The saturation field of a Heisenberg magnet on a star with four arms

Site i has spin sᵢ and spin vector Sᵢ (ħ = 1). When −BΣᵢ Sᵢᶻ is added, the fully polarized state is a ground state exactly when B ≥ B*. Enclose B* for
  (a) H = S₁·S₂ + S₁·S₃ + S₁·S₄ + S₁·S₅, with all spins 1
  (b) H = S₁·S₂ + S₁·S₃ + S₁·S₄ + S₁·S₅, with all spins 1/2
  (c) H = S₁·S₂ + S₁·S₃ + S₁·S₄ + S₁·S₅, with all spins 3/2
  (d) H = S₁·S₂ + 2S₁·S₃ + 2S₁·S₄ + 2S₁·S₅, with all spins 1

Bounds are rounded outwards (lower ones down, upper ones up). Percentages come from the rounded numbers as printed.

(a) Put nᵢ = sᵢ − Sᵢᶻ ≥ 0 and let J be the couplings. Counted from the polarized state, the energy is Σ Jnᵢnⱼ + Σ (B − Σⱼ Jsⱼ)nᵢ plus the transverse exchange. With |A|² = A†A, that exchange is the cross part of W/2, where
  W = (1/4)|S₁⁺ + 4S₂⁺|² + (1/4)|S₁⁺ + 4S₃⁺|² + (1/4)|S₁⁺ + 4S₄⁺|² + (1/4)|S₁⁺ + 4S₅⁺|².
The rest of W is Σ κᵢSᵢ⁻Sᵢ⁺, and Sᵢ⁻Sᵢ⁺ = nᵢ(2sᵢ + 1 − nᵢ) ≤ 2sᵢnᵢ. Both W and Σ Jnᵢnⱼ are nonnegative and can be dropped. So no number of flips lowers the energy once B ≥ Σⱼ Jsⱼ + κᵢsᵢ at every site:
site | Σⱼ Jsⱼ | κᵢ | field
1 | 4 | 1/4 + 1/4 + 1/4 + 1/4 = 1 | 5
2 | 1 | 4 | 5
3 | 1 | 4 | 5
4 | 1 | 4 | 5
5 | 1 | 4 | 5
So B* ≤ 5.

One magnon, made by Σ uᵢSᵢ⁻, lowers the energy if B < Σ Jsᵢsⱼ(uᵢ − uⱼ)²/Σ sᵢuᵢ². With u = (4, −1, −1, −1, −1),
  B* ≥ [4·5²]/[4² + 4·1²] = 5. The bounds meet, so B* = 5.

(b) Now
  W = (1/4)|S₁⁺ + 4S₂⁺|² + (1/4)|S₁⁺ + 4S₃⁺|² + (1/4)|S₁⁺ + 4S₄⁺|² + (1/4)|S₁⁺ + 4S₅⁺|².
It is enough that B reach these fields:
site | Σⱼ Jsⱼ | κᵢ | field
1 | 2 | 1/4 + 1/4 + 1/4 + 1/4 = 1 | 5/2
2 | 1/2 | 4 | 5/2
3 | 1/2 | 4 | 5/2
4 | 1/2 | 4 | 5/2
5 | 1/2 | 4 | 5/2
So B* ≤ 5/2.

With u = (4, −1, −1, −1, −1),
  B* ≥ [5²]/[(1/2)·4² + 2·1²] = 5/2 = 2.5. The bounds meet, so B* = 5/2 = 2.5.

(c) Now
  W = (1/4)|S₁⁺ + 4S₂⁺|² + (1/4)|S₁⁺ + 4S₃⁺|² + (1/4)|S₁⁺ + 4S₄⁺|² + (1/4)|S₁⁺ + 4S₅⁺|².
It is enough that B reach these fields:
site | Σⱼ Jsⱼ | κᵢ | field
1 | 6 | 1/4 + 1/4 + 1/4 + 1/4 = 1 | 15/2
2 | 3/2 | 4 | 15/2
3 | 3/2 | 4 | 15/2
4 | 3/2 | 4 | 15/2
5 | 3/2 | 4 | 15/2
So B* ≤ 15/2.

With u = (4, −1, −1, −1, −1),
  B* ≥ [9·5²]/[(3/2)·4² + 6·1²] = 15/2 = 7.5. The bounds meet, so B* = 15/2 = 7.5.

(d) Now
  W = (1/7)|2S₁⁺ + 7S₃⁺|² + (1/7)|2S₁⁺ + 7S₄⁺|² + (1/7)|2S₁⁺ + 7S₅⁺|² + (1/14)|2S₁⁺ + 7S₂⁺|² + (9/2)|S₂⁺|².
It is enough that B reach these fields:
site | Σⱼ Jsⱼ | κᵢ | field
1 | 7 | 4/7 + 4/7 + 4/7 + 2/7 = 2 | 9
2 | 1 | 7/2 + 9/2 = 8 | 9
3 | 2 | 7 | 9
4 | 2 | 7 | 9
5 | 2 | 7 | 9
So B* ≤ 9.

With u = (7, −1, −2, −2, −2),
  B* ≥ [8² + 6·9²]/[7² + 1² + 3·2²] = 275/31 ≥ 8.8709.

Hence 8.8709 ≤ B* ≤ 9, a gap of 1.5% of the lower bound. Numerically (uncertified) B* ≈ 8.8730, so the upper bound has 98% of the slack.